Replacing the long-range repulsion in cyclobutenedione by a short-range lower bound

The molecule is C₄H₂O₂, with the SMILES O=C1C=CC1=O. Its six heavy atoms, numbered in that order, have one π orbital each, and the six bonds are 1–2–3–4–5–6 and 2–5. The Hamiltonian is H = −t Σ hᵢⱼ + Σ εᵢnᵢ + U Σ nᵢ↑nᵢ↓ + Σ Vᵢⱼ(nᵢ − 1)(nⱼ − 1), where hᵢⱼ = Σσ (c†ᵢσ cⱼσ + h.c.) hops along a bond. Here t = 2.4 eV and U = 11.13 eV. The site energy εᵢ is −4 eV on oxygens 1 and 6, and 0 elsewhere. The geometry is idealized as flat, with bonds of 1.4 Å, regular rings and radial bonds from the rings. The last sum has each pair of atoms once. At r Å apart, Vᵢⱼ is the Mataga–Nishimoto form U/(1 + Ur/14.4) rounded to 0.01 eV, which at the shortest distances gives 5.35 eV at 1.40 Å, 4.40 eV at 1.98 Å and 3.71 eV at 2.59 Å.

E₀ is the lowest energy of this finite Pariser–Parr–Pople model with six π electrons. How much of the repulsion can a short-range model keep, while staying below it as an operator?

Bounds are rounded outwards (lower ones down, upper ones up), and the uniform repulsion W is rounded down. Errors come from the printed numbers.

Up to one-body terms the repulsion is ½Σᵢⱼ Vᵢⱼnᵢnⱼ, with Vᵢᵢ = U. Its rows for inequivalent atoms are:
atom 1: 11.13, 5.35, 3.71, 3.08, 3.71, 3.08
atom 2: 5.35, 11.13, 5.35, 4.40, 5.35, 3.71
atom 3: 3.71, 5.35, 11.13, 5.35, 4.40, 3.08

Put xᵢ = nᵢ − ρᵢ, with ρ = (1.27, 0.8, 0.93, 0.93, 0.8, 1.27) rounded from the symmetry-averaged density of H's numerical ground state, so that Σxᵢ = 0; all eigenvalues below are on such neutral vectors. If V − W is positive semidefinite on them, dropping ½x·(V − W)x can only lower the energy. This is Onsager's argument, and it leaves the repulsion W and a one-body potential. The simpler model's ground state, tried in the full H, also gives an upper bound. A uniform on-site W can be as large as V's least eigenvalue, 4.602 eV, whose charge pattern is (0.21, −0.58, 0.35, −0.35, 0.58, −0.21). With W = 4.6 eV, the dropped term's mean in H's numerical ground state is spread over V's eigenvectors as follows.

eigenvalue v | ⟨x²⟩ along it | ½(v − 4.6)⟨x²⟩
4.602 | 0.5553 | 0.001
5.801 | 0.4713 | 0.283
5.801 | 0.4506 | 0.271
8.579 | 0.2049 | 0.408
9.207 | 0.1344 | 0.310

A small semidefinite program then chooses, for each of two ranges, a W that is positive semidefinite on neutral vectors and makes that mean nearly least, and V − W ⪰ 0 is checked exactly after rounding. The table has one entry of each symmetry class where some W isn't 0.

atom or pair | V | W on-site | W up to one bond
1 | 11.13 | 6.87 | 7.08
2 | 11.13 | 3.41 | 5.73
3 | 11.13 | 5.36 | 6.51
1–2 | 5.35 | 0 | 0.87
2–3 | 5.35 | 0 | 0.44
2–5 | 5.35 | 0 | 0.58
3–4 | 5.35 | 0 | 1.15

Each interacting model's energy is certified by Cholesky factorization in every spin sector, in about 0.03 s. The best determinant found, which breaks spin symmetry with |n↑ − n↓| up to 0.57, gives −17.966 eV, which is 1.409 eV above the last row's upper bound. Errors are measured from that bound, as shares of this correlation energy.

W | largest eigenvalue of V − W | dropped term's mean in H's state | Σ⟨nᵢ↑nᵢ↓⟩ in the simpler model | E₀ ≥ | E₀ ≤ | lower bound's error
none (Hartree) | 9.21 | 5.449 | 1.55 | −26.389 | −17.448 | 498%
uniform on-site | 4.61 | 1.273 | 1.16 | −20.778 | −19.222 | 100%
on-site | 3.89 | 0.825 | 1.10 | −20.282 | −19.283 | 64%
up to one bond | 2.00 | 0.328 | 1.06 | −19.718 | −19.360 | 24%
all of V | 0.00 | 0.000 | 1.02 | −19.376 | −19.375 | –

Cutting V off in the fluctuations x, while keeping the one-body potential, isn't safe. Taking U alone or U and the bonds' Vᵢⱼ as W leaves least eigenvalues of −6.53 and −6.37 eV in V − W, and gives energies of about −15.555 and −19.579 eV, the first of which is above E₀.